The fourth gap of the optical superlattice −5 cos 2x − 6 cos 8x

An atom on the infinite line has H = −d²/dx² + V with V = −5 cos 2x − 6 cos 8x, of period π, in recoil units. Bound the gap between bands 4 and 5.

Bounds are rounded outwards (lower ones down, upper ones up). Percentages, and bounds on the gap for this V, come from the printed numbers.

V is even, so by Floquet theory gap n lies between the levels aₙ and bₙ that grow out of cos nx and sin nx. Here they are a₄ and b₄, of period π. Adding the amplitudes gives V ≥ v = −11.

a₄ is the third level among 1, cos 2x, cos 4x, …, where
V × 1 = −5 cos 2x − 6 cos 8x
V cos 2x = −2.5 − 2.5 cos 4x − 3 cos 6x − 3 cos 10x
V cos 4x = −2.5 cos 2x − 3 cos 4x − 2.5 cos 6x − 3 cos 12x
Twice the mean of f(H − E)g, for f and g up to cos 4x, is the matrix

  [−2E, −5, 0]
  [−5, 4 − E, −2.5]
  [0, −2.5, 13 − E]

At E = 13.72 its pivots in Gaussian elimination (exact in sign) are −27.4, −8.81 and −0.0105. As three are negative, min–max gives a₄ < 13.72. On the omitted waves H − E ≥ q² + v − E, where q ≥ 6 is the wave number. So the Schur complement is at least the matrix minus Σ uuᵀ/(q² + v − E), with u each wave's column of couplings. For the lower bound take E = 13.43:

omitted | u | denominator
cos 6x | (0, −3, −2.5) | 36 − 11 − 13.43 = 11.57
cos 8x | (−6, 0, 0) | 64 − 11 − 13.43 = 39.57
cos 10x | (0, −3, 0) | 100 − 11 − 13.43 = 75.57
cos 12x | (0, 0, −3) | 144 − 11 − 13.43 = 119.57

The entries that change are
(1, 1): −26.86 − 36/39.57 ≈ −27.76978
(2, 2): −9.43 − 9/11.57 − 9/75.57 ≈ −10.32697
(2, 3): −2.5 − 7.5/11.57 ≈ −3.14823
(3, 3): −0.43 − 6.25/11.57 − 9/119.57 ≈ −1.04546

The pivots become −27.8, −9.43 and 0.00595. As only two are negative, a₄ ≥ 13.43.

b₄ is the second level among sin 2x, sin 4x, sin 6x, …, where
V sin 2x = −2.5 sin 4x + 3 sin 6x − 3 sin 10x
V sin 4x = −2.5 sin 2x + 3 sin 4x − 2.5 sin 6x − 3 sin 12x
V sin 6x = 3 sin 2x − 2.5 sin 4x − 2.5 sin 8x − 3 sin 14x
Up to sin 6x the matrix is

  [4 − E, −2.5, 3]
  [−2.5, 19 − E, −2.5]
  [3, −2.5, 36 − E]

At E = 18.91 its pivots are −14.9, 0.509 and −0.0174. As two are negative, b₄ < 18.91. For the lower bound take E = 18.82:

omitted | u | denominator
sin 8x | (0, 0, −2.5) | 64 − 11 − 18.82 = 34.18
sin 10x | (−3, 0, 0) | 100 − 11 − 18.82 = 70.18
sin 12x | (0, −3, 0) | 144 − 11 − 18.82 = 114.18
sin 14x | (0, 0, −3) | 196 − 11 − 18.82 = 166.18

The entries that change are
(1, 1): −14.82 − 9/70.18 ≈ −14.9482
(2, 2): 0.18 − 9/114.18 ≈ 0.1012
(3, 3): 17.18 − 6.25/34.18 − 9/166.18 ≈ 16.9430

The pivots become −14.9, 0.519 and 0.194. As only one is negative, b₄ ≥ 18.82.

So 5.1 ≤ b₄ − a₄ ≤ 5.48. With other numbers of waves in each sector:

waves | a₄ | b₄ | uncertainty/gap | time
3 | [13.43, 13.72] | [18.825, 18.910] | 7.1% | 2 ms
4 | [13.520, 13.606] | [18.826, 18.906] | 3.1% | 2 ms
5 | [13.522, 13.601] | [18.827, 18.905] | 3.0% | 2 ms
6 | [13.524, 13.592] | [18.8339, 18.8359] | 1.3% | 2 ms
7 | [13.53026, 13.53067] | [18.834040, 18.834060] | 0.0081% | 2 ms
8 | [13.530289, 13.530308] | [18.834040, 18.834055] | 0.00064% | 3 ms

The gap therefore lies in [5.303732, 5.303766].

Perturbatively, a₄ − b₄ is about twice the amplitude for scattering from wave number −4 to 4. Keeping only forward steps:
−4 → −2 → 0 → 2 → 4: (−2.5)×(−2.5)×(−2.5)×(−2.5)/(12×16×12) ≈ 0.0170
−4 → 4: −3
Twice their sum is about −5.97, which is 1.13 times the true value.

Changing one amplitude:

amplitude of cos 8x | a₄ − b₄
6 | [5.38, 5.39]
0 | [0.0324, 0.0325]
−3 | [−2.64, −2.63]
−6 | [−5.31, −5.30]
−12 | [−10.7, −10.6]
−18 | [−15.9, −15.8]

The change of sign proves that gap 4 closes for some amplitude between −3 and 0.